Randomly frozen atoms in a harmonic two-sublattice honeycomb lattice: the zero-point energy

Atoms of mass 1 (A) and 2 (B) on the infinite two-sublattice honeycomb lattice (every bond joins an A to a B) have one displacement x each. An A site (1/2 of all) has 3 neighbours, and a B site has 3 neighbours. A bond costs ½K(x_i − x_j)², with K = 1, and each site has a tether 2x². Independently, with probability 1/3, each atom is frozen in place.
Bound the quantum ground-state energy per atom, e, with ħ = 1.

Bounds and ranges, including those in percent, are rounded outwards (lower ends down, upper ends up). Gaps and other percentages come from the printed bounds.

Let ξ = 1 or 0 be the factor on an atom's inverse mass, so that ξ_k = ⟨ξᵏ⟩ = 2/3 for every k ≥ 1. With D the force-constant matrix in mass-weighted coordinates, e = ½ tr √D per atom. This is 1.120472 to 1.120473 if every ξ = 1, and 0 if every ξ = 0. It is jointly concave in the ξ's and, as a trace norm, jointly convex in their square roots. By Jensen's inequality, the uniform crystal with ξ = 2/3 gives e ≤ 0.915, and that with ξ = 4/9 = ⟨√ξ⟩² gives e ≥ 0.746. The latter is also the energy of two pure domains, up to rounding.

At most μ₀ = 2/3 mode per atom can have ω > 0. The moments μ_k = tr Dᵏ per atom are sums over closed walks on the atoms. Staying has the weight 7/m on A and 7/m on B, and stepping along a bond −K/m. Using one atom j times brings a factor ξ_j:
μ₁ = (21/4)ξ₁ = 7/2
μ₂ = (245/8)ξ₂ + (3/2)ξ₁² = 253/12
μ₃ = (3087/16)ξ₃ + (189/8)ξ₁ξ₂ = 1113/8
μ₄ = (40817/32)ξ₄ + (735/4)ξ₁ξ₃ + (297/4)ξ₂² + 3ξ₁²ξ₂ = 139091/144

Now 2e sums ω over the modes, and μ_k sums ω²ᵏ. By Hölder's inequality, e ≤ ½√(μ₀μ₁) ≤ 0.7638 and e ≥ ½√(μ₁³/μ₂) ≥ 0.7130. Polynomials that are nonnegative for ω ≥ 0 and have no odd power beyond ω, summed over the modes, do better:
(ω − 2)²(ω − 2.5)²(ω² + 9ω + 25.25) = ω⁶ − 25.5ω⁴ + 383.8125ω² − 911.25ω + 631.25 ≥ 0, so 1822.5e ≤ 631.25μ₀ + 383.8125μ₁ − 25.5μ₂ + μ₃, or e ≤ 0.7494.
ω(ω − 2)²(ω − 2.5)²(404ω³ + 3636ω² + 11821ω + 14580) = 404ω⁸ − 8682ω⁶ + 72845.25ω⁴ − 360575ω² + 364500ω ≥ 0, so 729000e ≥ 360575μ₁ − 72845.25μ₂ + 8682μ₃ − 404μ₄, or e ≥ 0.7460.

Such polynomials with n double roots need the moments up to μ_2n, and the best roots are Gauss nodes. The moments are exact, from an expansion in the fluctuations of ξ with the listed number of terms.
n | μ_2n/μ_(2n−1) | terms | e ≥ | e ≤ | gap/upper bound | seconds from n − 1 to n
2 | 6.94 | 184 | 0.74865 | 0.74899 | 0.045% | 0.003
3 | 7.22 | 858 | 0.748909 | 0.748949 | 0.0053% | 0.006
4 | 7.29 | 3666 | 0.748944 | 0.748945 | 0.00013% | 0.01
In all, 0.748944 ≤ e ≤ 0.748945.

The random mixture lies 0.262% to 0.263% above two pure domains. At other probabilities, with n = 8:
probability | μ₁ | μ₂ | e ≥ | e ≤ | excess over domains
0.1 | 4.725 | 28.7775 | 1.009225 | 1.009226 | 0.079% to 0.080%
0.25 | 3.9375 | 23.8125 | 0.842014 | 0.842015 | 0.197% to 0.198%
0.5 | 2.625 | 15.6875 | 0.562434 | 0.562435 | 0.392% to 0.393%
0.75 | 1.3125 | 7.75 | 0.281755 | 0.281756 | 0.584% to 0.585%
0.9 | 0.525 | 3.0775 | 0.112829 | 0.112830 | 0.697% to 0.699%